Glauber dynamics of the three-state Potts model on the martini lattice

Every site of the martini lattice, a honeycomb with every second site replaced by a triangle (each triangle site has 2 triangle bonds and 1 linking bond; each lone site has 3 linking bonds) has a colour a, b or c. A configuration's weight has a factor 2 per triangle bond with equal colours and 5/3 per linking bond with equal colours. At rate 1 each site is redrawn given the rest. Bound the generator's least nonzero decay rate Δ, for all large periodic systems whose sides are multiples of 6 cells.

All bounds and ranges are rounded outwards (lower limits down, upper ones up). The percentage width comes from the printed bounds.

Dobrushin's bound. A one-site difference between two coupled copies heals at rate 1. It spreads to a neighbour no faster than its influence, the total variation by which it changes that neighbour's law. So Δ ≥ 1 − Σ influence. Throughout, outside neighbours are treated as independent, even if shared or adjacent, which only adds cases. A site's law, as one neighbour (the partner) changes, with one row for each value of its odds, up to symmetry:
other neighbours | odds a:b:c without the partner | odds if the partner is a, b, c | influence
triangle site, triangle bond:
triangle a, linking b | 6:5:3 | 12:5:3, 6:10:3, 6:5:6 | 27/95
triangle a, linking a | 10:3:3 | 20:3:3, 10:6:3, 10:3:6 | 60/247
triangle site, linking bond:
triangle ab | 2:2:1 | 10:6:3, 6:10:3, 6:6:5 | 4/19
triangle aa | 4:1:1 | 20:3:3, 12:5:3, 12:3:5 | 11/65
lone site, linking bond:
linking ab | 5:5:3 | 25:15:9, 15:25:9, 1:1:1 | 10/49
linking aa | 25:9:9 | 125:27:27, 25:15:9, 25:9:15 | 1650/8771
Here weighting triangle and lone sites 7:6 multiplies each term by the neighbour's weight over the site's, and 1 − max(2·27/95 + (6/7)·10/49, (7/2)·4/19) gives Δ ≥ 0.256.

Pairs. Minus the generator is a sum H of projectors hₓ = 1 − (conditional average over site x), which commute unless adjacent, so H² ≥ H + Σ{h,h′} over bonds. Also {h,h′} ≥ −c(th + h′/t) for any t > 0, with c the two sites' maximal correlation given the rest. The largest distinct values:
bond | their odds without each other | joint weights | c²
triangle | 6:5:3, 6:5:3 | [[72,30,18], [30,50,15], [18,15,18]] | 0.0788
triangle | 6:5:3, 6:3:5 | [[72,18,30], [30,30,25], [18,9,30]] | 0.0694
triangle | 6:5:3, 5:6:3 | [[60,36,18], [25,60,15], [15,18,18]] | 0.0785
triangle | 6:5:3, 3:6:5 | [[36,36,30], [15,60,25], [9,18,30]] | 0.0663
linking | 4:1:1, 5:5:3 | [[100,60,36], [15,25,9], [15,15,15]] | 0.0328
linking | 2:2:1, 25:9:9 | [[250,54,54], [150,90,54], [75,27,45]] | 0.0374
linking | 2:2:1, 5:5:3 | [[50,30,18], [30,50,18], [15,15,15]] | 40/931
linking | 2:2:1, 5:3:5 | [[50,18,30], [30,30,30], [15,9,25]] | 0.0360
So c ≤ 0.2808 on triangle bonds and 0.2073 on linking bonds. Then weighting triangle and lone sites 7:6 multiplies each term by the neighbour's weight over the site's, and 1 − max(2·0.2808 + (6/7)·0.2073, (7/2)·0.2073) gives Δ ≥ 73/280.

The coefficient of h may depend on the other sites, which h leaves alone. An exact check shows {h,h′} + ah + a′h′ ≥ 0 with these a, listed by the site's odds without its partner, for partner a, b, c:
triangle site, triangle bond: 10:3:3 → 0.26, 0.22, 0.22; 6:5:3 → 0.29, 0.29, 0.26; 6:3:5 → 0.29, 0.26, 0.29; 5:6:3 → 0.29, 0.29, 0.26; 3:10:3 → 0.22, 0.26, 0.22; 5:3:6 → 0.29, 0.26, 0.29; 3:6:5 → 0.26, 0.29, 0.29; 3:5:6 → 0.26, 0.29, 0.29; 3:3:10 → 0.22, 0.22, 0.26
lone site, linking bond: 25:9:9 → 0.23, 0.2, 0.2; 5:5:3 → 0.25, 0.25, 0.23; 5:3:5 → 0.25, 0.23, 0.25; 9:25:9 → 0.2, 0.23, 0.2; 3:5:5 → 0.23, 0.25, 0.25; 9:9:25 → 0.2, 0.2, 0.23
triangle site, linking bond: 4:1:1 → 0.17, 0.12, 0.12; 2:2:1 → 0.18, 0.18, 0.18; 2:1:2 → 0.18, 0.18, 0.18; 1:4:1 → 0.12, 0.17, 0.12; 1:2:2 → 0.18, 0.18, 0.18; 1:1:4 → 0.12, 0.12, 0.17
Over its bonds, a site's a add up, for example, to 2·0.26 + 0.17 = 0.69 amid triangle aa, linking a (triangle); 0.22 + 0.29 + 0.18 = 0.69 amid triangle ab, linking a (triangle); 0.22 + 0.29 + 0.18 = 0.69 amid triangle ac, linking a (triangle); 0.29 + 0.22 + 0.18 = 0.69 amid triangle ab, linking b (triangle); 0.29 + 0.22 + 0.18 = 0.69 amid triangle ac, linking c (triangle); 2·0.26 + 0.17 = 0.69 amid triangle bb, linking b (triangle); 2·0.29 + 0.12 = 0.7 amid triangle cc, linking b (triangle); 2·0.26 + 0.17 = 0.69 amid triangle cc, linking c (triangle). The largest possible sum is 0.7, so Δ ≥ 0.3.

Clusters. A semidefinite program shares the products in H² among the bonds and the connected sets of k sites, so that each set's Σb{h,h′} + Σah is ≥ 0 for every boundary. Then Δ ≥ 1 − Σa, summed over the sets that contain a site.
k | shapes | boundary cases | Δ ≥ (each a constant) | Δ ≥ (each a depends on the neighbours) | unknowns in the latter | seconds
2 | 2 | 81 | 0.263 | 0.314 | 63 | 0.1
3 | 3 | 316 | 0.327 | 0.342 | 195 | 6
Without the positive products of non-neighbours, k = 3 gives 0.338.

Upper bound. Δ ≤ ⟨H²⟩/⟨H⟩ for any test function. Take Σεₓuₓ, with u = 1, 0, 0 on a, b, c and ε of one sign, of size 4:3 on triangle and lone sites. With dₓ = hₓuₓ, the ratio is 1 + 2Σ_bonds Re(ε*ε′)⟨dd′⟩/Σ_sites |ε|²⟨d²⟩. Each average lies between its extremes over all boundary conditions of a surrounding patch:
patch | ⟨d²⟩ triangle | ⟨d²⟩ lone | ⟨dd′⟩ triangle | ⟨dd′⟩ linking | Δ ≤
6 sites (0.01 s) | 0.171 to 0.197 | 0.18 to 0.225 | −0.0478 to −0.0388 | −0.0366 to −0.0268 | 0.508
10 sites (0.04 s) | 0.177 to 0.191 | 0.195 to 0.211 | −0.0454 to −0.0408 | −0.0345 to −0.029 | 0.458
12 sites (0.3 s) | 0.178 to 0.189 | 0.196 to 0.209 | −0.0451 to −0.041 | −0.033 to −0.0299 | 0.445
Per cell, the last is 1 + (−96·0.041 − 72·0.0299)/(48·0.189 + 9·0.209). So 0.342 ≤ Δ ≤ 0.445, a width of 23% of the upper bound.